Delsarte–Yudin bounds for 101 particles on the sphere S⁴ with the Riesz repulsion 1/r⁴

N = 101 classical particles lie on the unit sphere in ℝ⁵, and r is the chord between two. The energy E sums 1/r⁴ over all 5050 pairs, and E₀ is its minimum.

Bounds are rounded outwards (lower ones down, upper ones up). Gaps come from the printed bounds, and shares of the gap are rounded so that they add up.

With t = x·y = 1 − r²/2, a pair has f(t) = 1/(2 − 2t)². The zonal polynomials of S⁴ are P₁ = t, P₂ = (5t² − 1)/4, P₃ = (7t³ − 3t)/4, P₄ = (21t⁴ − 14t² + 1)/8, P₅ = (33t⁵ − 30t³ + 5t)/8, P₆ = (429t⁶ − 495t⁴ + 135t² − 5)/64, P₇ = (715t⁷ − 1001t⁵ + 385t³ − 35t)/64, … By the addition theorem, each structure factor S_k = 1 + (2/101) Σ_pairs P_k(t) is a sum of squares. For h = Σ c_k P_k,
E = 5100.5 c₀ − 50.5 h(1) + Σ_pairs (f − h) + 50.5 Σ_(k≥1) c_k S_k,
so E₀ ≥ 5100.5 c₀ − 50.5 h(1) if h ≤ f and c₁, c₂, … ≥ 0.

Where should h touch f? The uniform moments are ⟨t^j⟩ = 0, 1/5, 0, 3/35, 0, 1/21, 0, 1/33, … If S₁ to S_m vanished, a particle's 100 partners would have Σ t^j = 101⟨t^j⟩ − 1 = −1, 96/5, −1, 268/35, −1, 80/21, −1, 68/33, … up to j = m. Rule m, the Gauss or Radau quadrature for these sums, puts w partners at each root t of a polynomial. As f's derivatives are nonnegative, its Hermite interpolant there is an h ≤ f. Each has c_k ≥ 0, and proves E₀ ≥ 50.5 Σ w f. The last column is the rule's own 1 + Σ w P_(m+1)(t), which no real configuration can make negative. All entries are calculated from the unrounded t and w.
m | polynomial | t (w) | f(t) | lower bound | S_(m+1)
1 | 100t + 1 | −0.010 (100) | 0.2451 | 1237 | −24
2 | (t + 1)(495t − 91) | −1 (16.37), 0.184 (83.63) | 0.06250, 0.3753 | 1636 | −26
3 | 475t² + 20t − 91 | −0.459 (48.74), 0.417 (51.26) | 0.1174, 0.7359 | 2194 | −10
4 | (t + 1)(637t² − 142t − 91) | −1 (4.76), −0.283 (56.33), 0.506 (38.92) | 0.06250, 0.1520, 1.022 | 2456 | −11
5 | 567t³ + 70t² − 223t − 10 | −0.671 (21.65), −0.044 (51.61), 0.592 (26.73) | 0.08957, 0.2292, 1.499 | 2719 | −4.6
6 | (t + 1)(1491t³ − 217t² − 497t + 31) | −1 (1.75), −0.541 (29.46), 0.061 (46.68), 0.625 (22.11) | 0.06250, 0.1052, 0.2838, 1.781 | 2819.9 | −3.6
7 | 1071t⁴ + 420t³ − 574t² − 140t + 31 | −0.801 (8.77), −0.382 (32.05), 0.146 (39.89), 0.645 (19.29) | 0.07706, 0.1308, 0.3431, 1.984 | 2870.1 | 0.40
At m = 8 the rule needs w = −0.50 at t = −1. Rule 7 has S₉ = 5.7, S₁₀ = 2.0, S₁₁ = −2.9, S₁₂ = 0.79, S₁₃ = 1.6.

For an explicit h of degree 7, round the nodes to −0.8, −0.8, −0.4, −0.4, 0.15, 0.15, 0.65, 0.65 (doubled where h is tangent). Calculated unrounded and shown to 5 decimals, f's divided differences are
order 0: 0.07716, 0.07716, 0.12755, 0.12755, 0.34602, 0.34602, 2.04082, 2.04082
order 1: 0.08573, 0.12598, 0.18222, 0.39722, 0.81417, 3.38959, 11.66181
order 2: 0.10061, 0.1406, 0.39091, 0.75809, 5.15085, 16.54443
order 3: 0.09998, 0.26349, 0.66759, 4.18358, 22.78717
order 4: 0.17211, 0.42537, 3.34856, 17.7177
order 5: 0.26659, 2.01599, 13.6849
order 6: 1.20648, 8.04752
order 7: 4.71796
h = 0.07716 + 0.08573(t + 0.8) + 0.10061(t + 0.8)² + 0.09998(t + 0.8)²(t + 0.4) + 0.17211(t + 0.8)²(t + 0.4)² + 0.26659(t + 0.8)²(t + 0.4)²(t − 0.15) + 1.20648(t + 0.8)²(t + 0.4)²(t − 0.15)² + 4.71796(t + 0.8)²(t + 0.4)²(t − 0.15)²(t − 0.65)
= 0.24497 + 0.53932t + 0.86777t² + 0.22017t³ − 0.86561t⁴ + 2.88277t⁵ + 8.04752t⁶ + 4.71796t⁷
= 0.72755 + 2.0349 P₁ + 3.15892 P₂ + 3.60292 P₃ + 3.20761 P₄ + 2.3001 P₅ + 1.20056 P₆ + 0.42231 P₇.
Here f − h = (t + 0.8)²(t + 0.4)²(t − 0.15)²(t − 0.65)² f⁽⁸⁾(ξ)/40320 ≥ 0, h(1) = 16.6549 and E₀ ≥ 2869.

Rule 7 violates S₁₁ ≥ 0. Linear programs go further, with h ≤ f proved in interval arithmetic.
degree | k > 7 held at S_k ≈ 0 | nearest shells t (w) with w ≥ 0.01, uncertified | lower bound | next S_k ≤ −0.002 (k ≤ 24) | seconds
11 | 11 | −0.244 (23.88), 0.179 (35.48), 0.649 (18.63) | 2878.1 | S₁₂ = −1.2 | 0.07
12 | 11, 12 | −0.161 (19.62), 0.191 (33.03), 0.65 (18.5) | 2879.1 | S₁₃ = −0.76 | 0.07
13 | 11, 12, 13 | −0.048 (17.69), 0.214 (28.14), 0.651 (18.25) | 2881.4 | S₂₁ = −0.11 | 0.08
21 | 11, 12, 13, 21 | −0.051 (17.56), 0.214 (28.29), 0.651 (18.25) | 2881.4 | – | 0.1

The best of 1000 numerical descents has, numerically, 101 inequivalent sites, with t from −0.938 to 0.732. Its verified energy gives 2881.4 ≤ E₀ ≤ 2910.4. Relative to the upper bound, the gap is 57% at degree 1, 44% at 2, 25% at 3, 16% at 4, 6.6% at 5, 3.1% at 6, 1.4% at 7, 1.1% at 11, 1.1% at 12, 1.0% at 13 and 1.0% at 21.

Of the remaining gap of 29.0, Σ (f − h) supplies 53.1% (all shares are uncertified, and from unrounded values). Here the trial's pairs are assigned to the relaxed optimum's nearest shell in t:
r | partners, relaxed | partners, trial | share of gap
0.835 | 18.3 | 18.83 | 44.2%
1.254 | 28.3 | 27.8 | 4.9%
1.450 | 17.6 | 15.8 | 0.1%
1.600 | 1.86 | 8.75 | under 0.1%
1.666 | 19.5 | 12.63 | under 0.1%
1.785 | 9.17 | 10.83 | 0.2%
1.921 | 5.36 | 5.35 | 3.7%
The S_k supply 46.9%, with 8.3% from those that the next table leaves out. Forbidding P_k at degree 21 adds the last column to the relative gap. A 0 means zero within the solvers' tolerance.
k | c_k | relaxed S_k | trial S_k | share of gap | loss
1 | 2.06 | 0 | 5.4×10⁻⁶ | under 0.1% | 80%
2 | 3.19 | 0 | 0.00023 | 0.1% | 52%
5 | 2.38 | 0 | 0.0090 | 3.8% | 13%
6 | 1.26 | 0 | 0.027 | 5.9% | 4.9%
7 | 0.503 | 0 | 0.15 | 12.9% | 1.5%
8 | 0 | 1.3 | 1.8 | 0% | 0
9 | 0 | 4.1 | 3.2 | 0% | 0
10 | 0 | 1.3 | 0.95 | 0% | 0
11 | 0.142 | 0 | 0.37 | 9.1% | 0.37%
13 | 0.0691 | 0 | 0.56 | 6.8% | 0.073%

No slack term can exceed the gap, so a ground state has every r ≥ 0.39 (by interval bounds on the last f − h; the trial's least is 0.732) and S₁ ≤ 29.0/(50.5c₁) ≤ 0.28, or |Σx| ≤ 5.4.